Quantum free energy of scalar vibrations on a two-dimensional net with coordination 2, 3, 4, 5 and 6 at T = 1/2

The infinite net has sites A to E in each cell (r₁,r₂). The bonds are A–B, A–E(0,−1), B–B(1,0), B–C, C–D, C–D(1,0), D–D(1,0), D–E, D–E(−1,0), E–E(1,0) and their translates, where a bare letter means cell 0. Each site has one displacement u, with mass 1. Bonds have energy ½κ(u − u′)², with κ = 1 on every bond. With ħ and Boltzmann's constant 1, bound W, the excess of the quantum over the classical free energy per mode.

Bounds are rounded outwards (lower ones down, upper ones up), and the gaps between them come from the printed numbers.

W is the mean of g = T ln(sinh y/y), y = √x, over the eigenvalues x = ω² of D, the matrix of force constants. As a sum of T ln(1 + x/ν²) over Matsubara frequencies ν, g(x) has derivatives of alternating sign. The absolute entries of D map the site weights (1, 1, 1, 3, 2) to (5, 8, 10, 30, 21), at most 21/2 times as much, so x ≤ 21/2.

Summing the squares in a row of Dᵏ gives the diagonal of D²ᵏ.
At A, D²: 2² + 2×1² = 6; D⁴: 7² + 2×6² + 7×1² = 128; D⁶: 45² + 33² + 25² + 4×11² + 2×10² + 9² + 5×2² + 10×1² = 4534.
At B, D²: 4² + 4×1² = 20; D⁴: 20² + 2×8² + 7² + 6² + 9×1² = 622; D⁶: 109² + 2×55² + 43² + 33² + 2×12² + 3×11² + 4×10² + 5×2² + 10×1² = 21950.
At C, D²: 3² + 3×1² = 12; D⁴: 12² + 2×8² + 7² + 2² + 9×1² = 334; D⁶: 59² + 2×57² + 43² + 24² + 2×12² + 4×10² + 3×9² + 3×2² + 11×1² = 13358.
At D, D²: 6² + 6×1² = 42; D⁴: 42² + 2×10² + 2×9² + 2×8² + 2×2² + 8×1² = 2270.
At E, D²: 5² + 5×1² = 30; D⁴: 30² + 4×9² + 7² + 3×2² + 7×1² = 1292.

For k = 0, 1, …, the moments mₖ = ⟨xᵏ⟩ begin 1, 4, 22, 692/5, 4646/5, 6472, 230816/5, 1674644/5. The means of (21/2 − x)xᵏ begin 13/2, 20, 463/5, 524, 16423/5, 108964/5.

A Gauss, Radau or Lobatto rule replaces the spectrum by a few weighted nodes with the same moments up to order K, fixing none, one or both ends of x's range as nodes. The others are the roots of a polynomial that is orthogonal under the weight which vanishes at those ends. The rule integrates a Hermite interpolant of g, whose remainder has one sign, so rules with a node at 0 give lower bounds and the others upper bounds.
K = 1: Lobatto gives (13/21) g(0) + (8/21) g(21/2), so W ≥ 0.260.
   Gauss gives g(4), so W ≤ 0.298.
K = 2: Radau gives (3/11) g(0) + (8/11) g(11/2), so W ≥ 0.2874.
   Radau gives (169/193) g(40/13) + (24/193) g(21/2) ≈ 0.2052 + 0.0852, so W ≤ 0.2904.
K = 3: Lobatto gives (673/3241) g(0) + 0.735887 g(463/100) + (232/4109) g(21/2) ≈ 0 + 0.24972 + 0.03868, so W ≥ 0.28840.
   Gauss, from the roots of 5x² − 42x + 58, gives 0.54069 g((21 − √151)/5) + 0.45931 g((21 + √151)/5) ≈ 0.074393 + 0.214373, so W ≤ 0.28877.
K = 4: Radau, from the roots of 145x² − 1400x + 2683, gives (273/2683) g(0) + 0.52587278 g(2.636208) + 0.37237545 g(7.018965) ≈ 0 + 0.1067960 + 0.1818807, so W ≥ 0.288676.
   Radau, from the roots of 3365x² − 25900x + 31754, gives 0.48291718 g(1.5302646) + 0.5003850 g(6.166615) + 0.01669785 g(21/2) ≈ 0.0587153 + 0.2185564 + 0.0114380, so W ≤ 0.288710.
K = 5: Lobatto, from the roots of 15877x² − 143080x + 246483, gives 0.08143 g(0) + 0.4970335 g(2.319910) + 0.414690 g(6.69187) + 0.0068454 g(21/2) ≈ 0 + 0.0895927 + 0.1944049 + 0.0046891, so W ≥ 0.288686.
   Gauss, from the roots of 65x³ − 810x² + 2735x − 2116, gives 0.3352900 g(1.100913) + 0.376474 g(4.03834) + 0.288236 g(7.32229) ≈ 0.029705 + 0.113011 + 0.145976, so W ≤ 0.288692.

Gaps are relative to the last row's midpoint, W ≈ 0.289.
K | W ≥ | W ≤ | gap/W
6 | 0.28868983 | 0.28869039 | 0.00019%
7 | 0.288689984 | 0.288690063 | 2.7×10⁻⁵%
These rules and 20 exact moments took 0.07 s. The Wigner–Kirkwood series begins 1/3 − 11/180 + 346/14175 − 2323/189000 ≈ 0.2843. At K = 6, knowing only x ≤ 21 gives W ≤ 0.28869070, and having no ceiling W ≤ 0.28869133, which multiply the gap by 1.6 and 2.7.

Doubling the mass of every D changes the moments to 1, 17/5, 31/2, 811/10, 18339/40, …, and K = 7 then gives 0.250446287 ≤ W′ ≤ 0.250446329. The reduced isotopic partition-function ratio r per D has ln r = 5(W − W′)/T, so 0.3824365 ≤ ln r ≤ 0.3824378, where Bigeleisen and Mayer's first-order formula gives 0.500.